An exciton in a polarizable monolayer in a magnetic field

The Rytova–Keldysh attraction with screening length r₀ = 25 is v = ∫₀^∞ e^(−t) dt/√(r² + 625t²). In excitonic units the relative motion in the continuum plane has H = −½∇² + V, with V = −v + 0.125r² for equal masses and zero pseudomomentum in a field B = 1. Enclose E, the second level with angular momentum m = 2.

Bounds are rounded outwards (lower ones down, upper ones up), and coefficients so as to lower each tangent and raise the parabola. Gaps and percentages come from the printed numbers.

On radial functions, with measure r dr, H = −½(d²/dr² + (1/r)d/dr) + 2/r² + V. Near 0, v ≈ 0.04 ln(28.07/r) + 0.0016r, and far out v ≈ 1/r − 625/r³. Since V ≥ −1/r, the Coulomb level with one node, n = 7/2, gives E ≥ −1²/(2·3.5²) = −2/49. V is convex in 1/r, so it lies above its tangent at r = 2.6, 2.472 − 4.489/r. Hence E ≥ 2.472 − 4.489²/(2·3.5²) ≥ 1.649. V is concave in r², so it lies below the parabola −0.109 + 0.1268r² that touches at r = 3.2. Its frequency is ω = √0.2536, so E ≤ −0.109 + 5ω ≤ 2.409.

Some values, each from the unrounded v:
r | r·v | V | tangent | parabola
0.09 | 0.0207 | −0.229 | −47.4 | −0.108
0.3 | 0.0546 | −0.171 | −12.5 | −0.0976
0.7 | 0.104 | −0.0875 | −3.94 | −0.0469
1 | 0.135 | −0.00992 | −2.02 | 0.0178
2 | 0.217 | 0.391 | 0.228 | 0.398
3 | 0.281 | 1.03 | 0.976 | 1.03
4 | 0.334 | 1.92 | 1.35 | 1.92
7 | 0.454 | 6.06 | 1.83 | 6.10
10 | 0.538 | 12.4 | 2.02 | 12.6

Temple's E ≥ ⟨H⟩ − variance/(ρ − ⟨H⟩) needs a floor ρ under all but two levels of m = 2. The tangent at r = 3, with n = 9/2, gives 3.317 − 6.859²/(2·4.5²) ≥ 2.155, which is below E. Counting nodes in a staircase below V gives ρ = 3.361.

Lehmann's and Ritz's bounds from r² (1 + αr)exp(−αr), with a geometric sequence of α chosen afresh in each row. The moments (uncertified) are Ritz's, and the variance is that of the mixture with the highest Temple bound. Gaps are relative to the last ⟨v⟩.
functions | first α | ratio | ⟨r⟩ | ⟨v⟩ | variance | lower | upper | gap/⟨v⟩ | seconds, given the α
2 | 1.4 | 1.3 | 3.10 | 0.0995 | 0.71 | 1.6 | 2.7 | 11 | 0.006
3 | 1.7 | 1.2 | 3.09 | 0.0978 | 0.24 | 2.22 | 2.50 | 2.8 | 0.008
4 | 2 | 1.2 | 2.86 | 0.100 | 0.14 | 2.30 | 2.44 | 1.4 | 0.01
6 | 2 | 1.2 | 2.96 | 0.0987 | 0.060 | 2.367 | 2.426 | 0.60 | 0.01
9 | 1 | 1.2 | 2.93 | 0.0987 | 0.014 | 2.3959 | 2.4029 | 0.071 | 0.02
13 | 0.6 | 1.2 | 2.93 | 0.0988 | 9.9e-4 | 2.40054 | 2.40141 | 0.0088 | 0.02
18 | 1 | 1.2 | 2.93 | 0.0988 | 1.2e-4 | 2.40121 | 2.40134 | 0.0013 | 0.04

So 2.40121 ≤ E ≤ 2.40134. Half of the variance comes from r < 3.3 with two functions, and from r < 5.2 with 18. Relative to ⟨v⟩, the earlier lower bounds fall short of the best upper one by 2470% (Coulomb) and 761% (tangent).

Varying r₀:
r₀ | tangent | parabola | lower | upper
8.75 | 1.57 | 2.339 | 2.31879 | 2.31962
17.5 | 1.626 | 2.387 | 2.37631 | 2.37718
25 | 1.649 | 2.409 | 2.40121 | 2.40134
35 | 1.668 | 2.426 | 2.41992 | 2.42081
70 | 1.697 | 2.454 | 2.45019 | 2.45109